Frustrated array of π junctions on the square lattice with diagonals: moment bootstrap

On the infinite square lattice with diagonals (both diagonals of every square are bonds), each site has a phase θ and an integer charge n = −i∂/∂θ. A site has 4 side bonds and 4 diagonal bonds. With θ_ij = θ_i − θ_j,
H = ½ Σ n_i² + 0.1 Σ_side cos θ_ij + 0.3 Σ_diagonal cos θ_ij.
Bound the ground-state energy per site, e.

Bounds and proved ranges are rounded outwards (lower ends down, upper ends up). Gaps come from the rounded bounds.

A first lower bound is an uncertainty relation. Let C + iS = −0.1 Σ_side exp i(θ − θ_j) − 0.3 Σ_diagonal exp i(θ − θ_j) around a site, so that C² + S² ≤ 2.56. For A = n − i(1/2)S, A†A ≥ 0 reads n² ≥ ½C − ¼S². A site's energy is at least ½n² − ½C ≥ (1/8)C² − ¼C − 0.32, so e ≥ −0.445.

Trial states give the upper bounds −0.123 from a mean-field product with |⟨exp iθ⟩| = 0.72; −0.130 from a product of clusters of 4 and 2 sites.

The bootstrap works with the moments of a large periodic lattice's ground state, which stays a ground state when averaged over the space group, complex conjugation, the global phase and (θ, n) → (−θ, −n). Let 1 be a neighbour of site 0 across a side bond and 2 be a neighbour across a diagonal bond, with a prime for another such neighbour, and average over the choices. Products are Weyl-ordered. Then
e = ½⟨n²⟩ + 0.2⟨cos(θ₀ − θ₁)⟩ + 0.6⟨cos(θ₀ − θ₂)⟩.
Minimizing this under constraints that the ground state obeys gives a lower bound. For any operators O, the matrix ⟨O†O′⟩ is positive (positivity), and ⟨[H, O]⟩ = 0 (stationarity). As no O can lower the energy, the matrix G(O, O′) = ½⟨O†[H, O′] + O′†[H, O]⟩ is positive too (stability). For example,
⟨[H, n₀ exp i(θ₀ − θ₁)]⟩ = 0.05 + 0.15⟨cos(θ₁ − θ₁′)⟩ + 0.6⟨cos(θ₁ − θ₂)⟩ − ⟨n₀n₁ cos(θ₀ − θ₁)⟩ + ⟨n₀² cos(θ₀ − θ₁)⟩ − 0.05⟨cos(2θ₀ − 2θ₁)⟩ − 0.15⟨cos(2θ₀ − θ₁ − θ₁′)⟩ − 0.6⟨cos(2θ₀ − θ₁ − θ₂)⟩ = 0
⟨[H, n₀ exp i(θ₀ − θ₂)]⟩ = 0.15 + 0.2⟨cos(θ₁ − θ₂)⟩ + 0.45⟨cos(θ₂ − θ₂′)⟩ − ⟨n₀n₂ cos(θ₀ − θ₂)⟩ + ⟨n₀² cos(θ₀ − θ₂)⟩ − 0.15⟨cos(2θ₀ − 2θ₂)⟩ − 0.2⟨cos(2θ₀ − θ₁ − θ₂)⟩ − 0.45⟨cos(2θ₀ − θ₂ − θ₂′)⟩ = 0
G(n, n) = −0.2⟨cos(θ₀ − θ₁)⟩ − 0.6⟨cos(θ₀ − θ₂)⟩
G(exp(iθ), exp(iθ)) = 1/2
G(n exp(iθ), n exp(iθ)) = 1/8 + (3/2)⟨n²⟩ − 0.2⟨cos(θ₀ − θ₁)⟩ − 0.6⟨cos(θ₀ − θ₂)⟩
G(exp(iθ), n exp(iθ)) = 1/4 + ⟨n²⟩

The first rung is positivity for the operators 1, n₀, and n_j and exp ±iθ_0j for the 8 neighbours j of site 0. Later rungs add stationarity and stability, which grow with the moments in use, and these groups of operators (not counting any that the first rung has):
phases (25 operators): exp iθ within two steps
doubles (16 operators): exp 2iθ_ij on bonds at site 0
kicks (50 operators): exp iθ_i times 1, n_i, n_j or exp iθ_ij on the same bonds
currents (32 operators): n_i exp ±iθ_ij there
Each dual certificate is checked in interval arithmetic. Its residual is controlled by a priori bounds from ⟨n²⟩ ≤ 1.7, which holds because e is at most the energy of n = 0.

Each row keeps the earlier constraints. Where there was a choice, the first column shows the gap that each candidate would leave, and the best was taken. Gaps to −0.130 are relative to the best trial state's gain over the state n = 0, which is 0.130.
gap if added | added | moments | largest matrix | e ≥ | gap | seconds (other candidates excluded)
– | first rung | 19 | 26 | −0.250 | 92% | 0.02
phases 92%, doubles 61%, kicks 49%, currents 50%, stationarity 92%, stability 92% | kicks | 68 | 50 | −0.194 | 49% | 0.06
phases 44%, doubles 49%, currents 49%, stationarity 48%, stability 49% | phases | 98 | 66 | −0.187 | 44% | 0.09
doubles 44%, currents 44%, stationarity 43%, stability 44% | stationarity | 98 | 66 | −0.186 | 43% | 0.09
doubles 43%, currents 42%, stability 43% | currents | 122 | 66 | −0.185 | 42% | 0.1
doubles 41%, stability 37% | stability | 579 | 66 | −0.178 | 37% | 1
– | doubles | 724 | 74 | −0.177 | 36% | 2
The last rung has 87 stationarity equations. Its gap is 41% without stability, 40% without currents, 38% without kicks, 38% without phases, 38% without stationarity and 37% without doubles.

Some optimal moments of the first and last rungs follow. They are uncertified, and quantities at an optimum use their unrounded values. Extremizing a moment on the last rung, with the energy held below the best trial state's, proves a range for it. A dash marks a first-rung moment that isn't in e.
moment | first rung | last rung | proved range
⟨n²⟩ | 0.23 | 0.31 | 0.16 to 0.51
⟨cos(θ₀ − θ₁)⟩ | −0.02 | −0.02 | −0.11 to 0.06
⟨cos(θ₀ − θ₂)⟩ | −0.60 | −0.55 | −0.64 to −0.33
⟨n₀n₁⟩ | – | −0.001 | −0.12 to 0.12
⟨cos(2θ₀ − 2θ₁)⟩ | – | 0.08 | −0.22 to 0.22
At the last optimum, G(exp(iθ), n exp(iθ))² ≤ G(exp(iθ), exp(iθ)) G(n exp(iθ), n exp(iθ)) reads 0.565² ≤ 0.500 × 0.932. In all, −0.177 ≤ e ≤ −0.130. Fitted to the last rung's moments, the operator A ≈ n₀ + 0.045i Σ_side sin θ_0j + 0.27i Σ_diagonal sin θ_0j − 0.061i Σ_side sin 2θ_0j + 0.023i Σ_diagonal sin 2θ_0j has ⟨A†A⟩ = 0.0025 before rounding, against 0.31 for its first term alone, so its square is a nearly tight constraint.

With kicks, phases, stationarity, currents and stability added, at other Josephson couplings:
factor | e ≥ | trial state's e | ⟨n²⟩
1/4 | −0.0075 | −0.0023 | 0.009 to 0.057
1/2 | −0.042 | −0.011 | 0.02 to 0.28
2 | −0.558 | −0.501 | 0.43 to 0.72
4 | −1.456 | −1.381 | 0.76 to 1.01